The transverse-field Ising model on a polyhedron of 14 triangles and 2 quadrilaterals, at Γ = 1.5

With Pauli matrices on 11 sites, H = C − Γ Σ Xᵢ and C = Σ J ZᵢZⱼ over 25 bonds:
J = 1 on the path 1–2–…–11, 1–7, 1–8, 2–4, 3–5, 3–6, 3–7, 4–8, 4–11, 5–10, 5–11, 6–9, 6–10, 7–9, 8–11, 9–11
Bound the lowest energy E₀.

Bounds are rounded outwards (lower ones down, upper ones up), and the values g(b) are rounded down before they are summed. Errors come from the printed bounds.

C is least, −11, in 4 configurations, such as {2,5,7,8,10} down, which frustrates 3–4, 3–6, 4–11, 5–10, 6–9, 7–8, 9–11. So −11 − 11×1.5 = −27.5 ≤ E₀ ≤ −16.5, the energy with every X = 1. Give each site half of its bonds' energy, of size at most ½Σ|J|. Xᵢ anticommutes with that, so E₀ ≥ −2×√(1.5² + 1.5²) − √(1.5² + 2²) − 8×√(1.5² + 2.5²) ≥ −30.067. That ignores frustration. Sharing out only 0.3C, and bounding the rest by C's minimum, E₀ ≥ −0.7×11 − 2×√(1.5² + 0.45²) − √(1.5² + 0.6²) − 8×√(1.5² + 0.75²) ≥ −25.865.

No off-diagonal element is positive, so E₀ ≥ min Hψ/ψ over configurations, for any ψ > 0 (Barta). Take ψ = r^(C/2) with r = 0.798. If flipping site i raises C by 2bᵢ, then Hψ/ψ = Σ g(bᵢ) with g(b) = −b/2 − 1.5×0.798ᵇ, which is at least −2.986 at b = 5, −2.609 at 4, −2.263 at 3, −1.956 at 2, −1.697 at 1, −1.5 at 0, −1.38 at −1, −1.356 at −2, −1.452 at −3, −1.699 at −4, −2.136 at −5. The worst configuration at each value of C:
C | configurations | down spins of the worst | Hψ/ψ
−11 | 4 | {2,5,7,8,10} | 5g(3) + g(2) + 5g(1) ≥ −21.756
−9 | 48 | {2,5,6,7,8} | 5g(3) + 4g(1) + g(0) + g(−1) ≥ −20.983
−7 | 142 | {2,5,7,8} | g(5) + 4g(3) + 2g(1) + 3g(−1) + g(−2) ≥ −20.928
−5 | 256 | {1,3,4,10} | g(4) + 4g(3) + g(1) + 4g(−1) + g(−3) ≥ −20.33
−3 | 352 | {1,3,4,6} | 4g(3) + 3g(1) + g(−1) + g(−2) + 2g(−3) ≥ −19.783
−1 | 320 | {2,5,7} | 2g(5) + g(3) + 2g(1) + 2g(−1) + g(−2) + 3g(−3) ≥ −20.101
1 | 252 | {1,3,10} | g(5) + g(4) + g(3) + g(1) + 3g(−1) + 4g(−3) ≥ −19.503
3 | 260 | {1,3,4} | 4g(3) + 3g(−1) + 2g(−3) + g(−4) + g(−5) ≥ −19.931
5 | 180 | {2,5,10} | 2g(3) + g(2) + 5g(−1) + g(−3) + 2g(−5) ≥ −19.106
7 | 96 | {3,10} | g(5) + g(4) + 3g(−1) + 5g(−3) + g(−5) ≥ −19.131
9 | 80 | {1,3} | g(5) + g(3) + g(1) + g(−1) + 4g(−3) + g(−4) + 2g(−5) ≥ −20.105
11 | 24 | {1,10} | g(4) + g(3) + g(−1) + 6g(−3) + 2g(−5) ≥ −19.236
13 | 8 | {2,3} | g(3) + g(1) + 2g(−1) + 3g(−3) + g(−4) + 3g(−5) ≥ −19.183
15 | 16 | {3} | g(5) + g(−1) + 5g(−3) + g(−4) + 3g(−5) ≥ −19.733
17 | 4 | {10} | g(4) + 6g(−3) + 4g(−5) ≥ −19.865
19 | 4 | {1} | g(3) + g(−1) + 2g(−3) + g(−4) + 6g(−5) ≥ −21.062
25 | 2 | {} | 2g(−3) + g(−4) + 8g(−5) ≥ −21.691
So Barta's bound is E₀ ≥ −21.756.

The eigenvector certifies −19.46169 ≤ E₀ ≤ −19.46168. It has mean X ≈ 0.86, and weight ≈ 0.042 on the 4 minima of C. Optimized Barta and Rayleigh bounds, with sizes counted after symmetry, and errors from that upper end relative to the 2.96168 that it gains below −16.5:
  log ψ ∝ C (1 parameter): −21.747 (77%) and −19.360 (3.4%)
  a weight per bond (9 parameters): −20.875 (48%) and −19.393 (2.3%)
  + ZᵢZⱼ at distance 2 (18 parameters, 0.1 s): −19.896 (15%) and −19.4546 (0.24%)
  + all ZᵢZⱼ (20 parameters): −19.834 (13%) and −19.4575 (0.14%)
  + any function of each bᵢ (32 parameters, 0.1 s): −19.618 (5.3%) and −19.4606 (0.036%)
Minimizing ⟨H⟩ subject only to ⟨O†O⟩ ≥ 0 needs no enumeration. It gives −19.776 (11%; 65 moments) with O spanned by 1 and single Paulis, −19.776 (11%; 185 moments) with bond ZZ too and −19.488 (0.89%; 1427 moments, 2 s) with all bond strings.

The two simple lower bounds at other fields, each retuned, with wC shared out among the sites and the rest bounded by C's minimum:
Γ | w | anticommutation ≥ | r | Barta ≥ | E₀ ≤
0.25 | 0.05 | −13.48 | 0.575 | −12.04 | −11.23
1 | 0.2 | −20.91 | 0.7471 | −17.38 | −15.04
3 | 0.65 | −40.73 | 0.8734 | −36.39 | −34.69
10 | 1 | −112.89 | 0.9542 | −111.26 | −110.58